Weighted clusters for the spin-1/2 Heisenberg model on a bond-depleted square lattice, J = (1, 0.5, 0.8)

Spins 1/2 sit on an infinite square lattice with 1/6 of its bonds removed. Its 2D cell has three sites (A1, A2, B), and A1(1,0) is A1 shifted by (1,0) cells. Each cell's five bonds form three symmetry classes:
class 1, J₁ = 1: A1–A1(1,0), A2–A2(1,0) (making chains)
class 2, J₂ = 0.5: A1–A2(0,1) (making dimers)
class 3, J₃ = 0.8: A1–B, A2–B (making three-site paths)
H = Σ J Sᵢ·Sⱼ counts each bond once, with ħ = 1. Bound the ground-state energy per site, e.

Bounds are rounded outwards (lower ones down, upper ones up). Unless stated otherwise, gaps and percentages come from the printed numbers.

Let c₁, c₂, c₃ be the means of ⟨S·S⟩ over each class. Then e = (2/3)c₁ + (1/6)c₂ + (8/15)c₃. Adding angular momenta shows 2c₃ ≥ −1 on a two-arm star (B, A1, A2), 2c₁ + c₃ ≥ −5/4 on a three-arm star (A1, B, A1(1,0), A1(−1,0)) and 2c₁ + c₂ + c₃ ≥ −3/2 on a four-arm star (A1, B, A1(1,0), A1(−1,0), A2(0,1)). Multiplying by 0.1, 1/6 and 1/6 and summing gives e ≥ −0.5584.

Any state bounds e from above. These repeat a unit along the given cell vectors, perhaps with commuting or disjoint gates on top, so that interval arithmetic can evaluate them on the infinite lattice.
optimized unit | repeated by | e ≤
six unentangled spins | (2,0) (1,−1) | −0.3416
six spins with 10 commuting gates exp(−iθSᶻSᶻ), one a bond, in local axes | (2,0) (1,−1) | −0.4580
two 12-site clusters | (4,0) (0,2) | −0.4521
one 12-site cluster joined by three 4-site gates | (2,0) (0,2) | −0.4713

For Anderson's cluster bound, spread one cell's total couplings, 2 for c₁, 0.5 for c₂ and 1.6 for c₃, over the matching terms in a cluster, to make an operator W. Averaged over its symmetry copies, ⟨W⟩ = 3e in the ground state, so e ≥ λ/3 for its lowest eigenvalue λ. The weights can be tuned, and other terms added with weights that cancel over equivalent places, since neither changes that average. These are six of 50 clusters tried with tuned weights, each the best trade-off of bound and simplicity in its size range, except V, picked as a weaker contrast:
I, B with its two neighbours and four further sites: B, A1, A2, A1(0,−1), A1(1,0), A1(−1,0), A2(0,1)
II, B with its two neighbours and six further sites: B, A1, A2, A1(0,−1), A2(0,1), A1(1,0), A1(−1,0), A2(1,0), A2(−1,0)
III, B with its two neighbours and eight further sites: B, A1, A2, A1(0,−1), A2(0,1), A1(1,0), A1(−1,0), A2(1,0), A2(−1,0), B(1,0), B(−1,0)
IV, A1 with its four neighbours and eight further sites: A1, A2(0,1), B, A2, B(0,1), A1(1,0), A1(−1,0), A2(1,1), A2(−1,1), B(1,0), B(−1,0), A1(2,0), A1(−2,0)
V, B with its two neighbours and ten further sites: B, A1, A2, A1(0,−1), A2(0,1), A1(1,0), A1(−1,0), A2(1,0), A2(−1,0), A1(1,−1), A1(−1,−1), A2(1,1), A2(−1,1)
VI, a hexagon with its eight neighbours and two further sites: A1, B, A2, A2(1,0), B(1,0), A1(1,0), A1(−1,0), A2(−1,0), A1(2,0), A2(2,0), B(−1,0), B(2,0), A1(0,−1), A2(0,1), A1(1,−1), A2(1,1)

The table has certified lower bounds on e, with the number of free weights in brackets. The gap is from a row's best bound to the best trial state's energy, relative to that energy's magnitude, 0.4713.
cluster | sites | bonds by class | equal weights | tuned weights | added pair terms | added four-site terms | gap | seconds
I | 7 | 2+2+2 | −0.5793 | −0.5325 (2) | −0.5297 (4) | −0.5297 (10) | 12% | <0.1
II | 9 | 4+2+2 | −0.5173 | none free | −0.5140 (1) | none free | 9.1% | <0.1
III | 11 | 4+2+6 | −0.5304 | −0.5129 (1) | −0.5068 (3) | −0.5062 (11) | 7.4% | 0.2
IV | 13 | 6+3+5 | −0.5286 | −0.5055 (6) | −0.4959 (21) | not run | 5.2% | 1
V | 13 | 8+6+2 | −0.5732 | −0.5161 (2) | −0.5073 (8) | not run | 7.6% | 0.7
VI | 16 | 8+4+8 | −0.5652 | −0.5052 (3) | −0.5001 (12) | not run | 6.1% | 17
On IV, tuned weights close 40% of the gap from −0.5286 and added pair terms 17%. The 11 sites of III beat the 13 of V by 0.0011.

Number the sites of IV from 1 to 13. Each row's terms share its weight evenly.
for | terms | equal weight | mean in a ground state of that W | tuned weight
c₁ | 1–6, 1–7 | 2/3 | −0.303 | 1.4
c₁ | 2–8, 2–9 | 2/3 | −0.403 | 0.19
c₁ | 6–12, 7–13 | 2/3 | −0.446 | 0.41
c₂ | 1–2 | 1/6 | −0.202 | 0.33
c₂ | 6–8, 7–9 | 1/3 | −0.231 | 0.17
c₃ | 1–3 | 0.32 | −0.304 | 0.74
c₃ | 2–5 | 0.32 | −0.414 | 0.13
c₃ | 3–4 | 0.32 | −0.634 | 0.21
c₃ | 6–10, 7–11 | 0.64 | −0.428 | 0.52
Equal weights let c₃ be −0.634 on 3–4 but −0.304 on the equivalent 1–3. Tuning gives these two terms the weights 0.21 and 0.74, and both means become −0.436 in a mixture of the tuned W's lowest states. For total Sᶻ = 1/2, 3/2, 5/2, 7/2, 9/2, W's lowest levels are −1.5165, −1.5165, −1.5165, −1.2750, −0.9730, and no other sector goes below the least of them. With these rounded weights, interval Cholesky factorization proves W ≥ −1.5165, so e ≥ −0.5055.

That optimum still tells apart operators that the lattice makes equivalent. Added terms equalize the sets (a), (b) and (c) in turn, each the best of up to four tried, using eight of the 15 further free weights.
set | added terms | mean just before its turn | weight
(a) | S·S on 1–10, 1–11 | 0.197 | −0.329
(a) | S·S on 3–6, 3–7 | 0.205 | −0.185
(a) | S·S on 4–10, 4–11 | 0.214 | 0.073
(a) | S·S on 5–8, 5–9 | 0.246 | 0.146
(a) | S·S on 10–12, 11–13 | 0.247 | 0.295
(b) | S·S on 1–12, 1–13 | 0.180 | −0.113
(b) | S·S on 6–7 | 0.189 | 0.062
(b) | S·S on 8–9 | 0.247 | 0.051
(c) | S·S on 1–5 | 0.159 | −0.076
(c) | S·S on 2–3 | 0.165 | −0.01
(c) | S·S on 8–10, 9–11 | 0.203 | 0.086
The nine earlier weights are now 1.259, 0.298, 0.443, 0.296, 0.204, 0.717, 0.169, 0.235, 0.479. With this rounding, W ≥ −1.4929, so e ≥ −0.4977, a gain of 0.0078. With unrounded weights, the three steps bring 73%, 20% and 7% of the gain. The table's −0.4959 comes from a separate certificate, with all 21 free weights tuned to seven decimals.

The best lower bound is the table's entry for IV with added pair terms, whose certificate isn't printed. So −0.4959 ≤ e ≤ −0.4713, which is 0.1297 to 0.1543 below the unentangled state's −0.3416. Quantum Monte Carlo on 900 sites at temperature 1/40 gives an uncertified −0.4776 ± 0.0001, 74% of the way from the lower bound to the upper.
uncertified mean | optimum of cluster IV | best trial state | difference × coefficient in e
c₁ | −0.3462 | −0.3358 | 0.0069
c₂ | −0.2243 | −0.2215 | 0.0005
c₃ | −0.4268 | −0.3949 | 0.0170
The last column adds up to 0.0244, which differs from cluster IV's gap of 0.0246 owing to rounding.

Retuning cluster IV, without added terms, at other values of J₂ gives these bounds, beside its uncertified means:
J₂ | e ≥ | c₁ | c₂ | c₃
−0.1 | −0.4806 | −0.36 | 0.12 | −0.44
0.1 | −0.4812 | −0.36 | −0.13 | −0.44
0.3 | −0.4918 | −0.36 | −0.18 | −0.44
0.7 | −0.5223 | −0.34 | −0.27 | −0.43
0.9 | −0.5419 | −0.33 | −0.32 | −0.42
1.3 | −0.5892 | −0.31 | −0.39 | −0.40
Used as a trial state at another J₂, the original ground state has energy e + ((1/3)c₂)(J₂ − 0.5), which can't be below that row's bound. Since e ≤ −0.4713, J₂ = 1.3 gives c₂ ≥ (−0.5892 + 0.4713)/(4/15) ≥ −0.443 and J₂ = −0.1 gives c₂ ≤ (−0.4806 + 0.4713)/(−0.2) ≤ 0.047.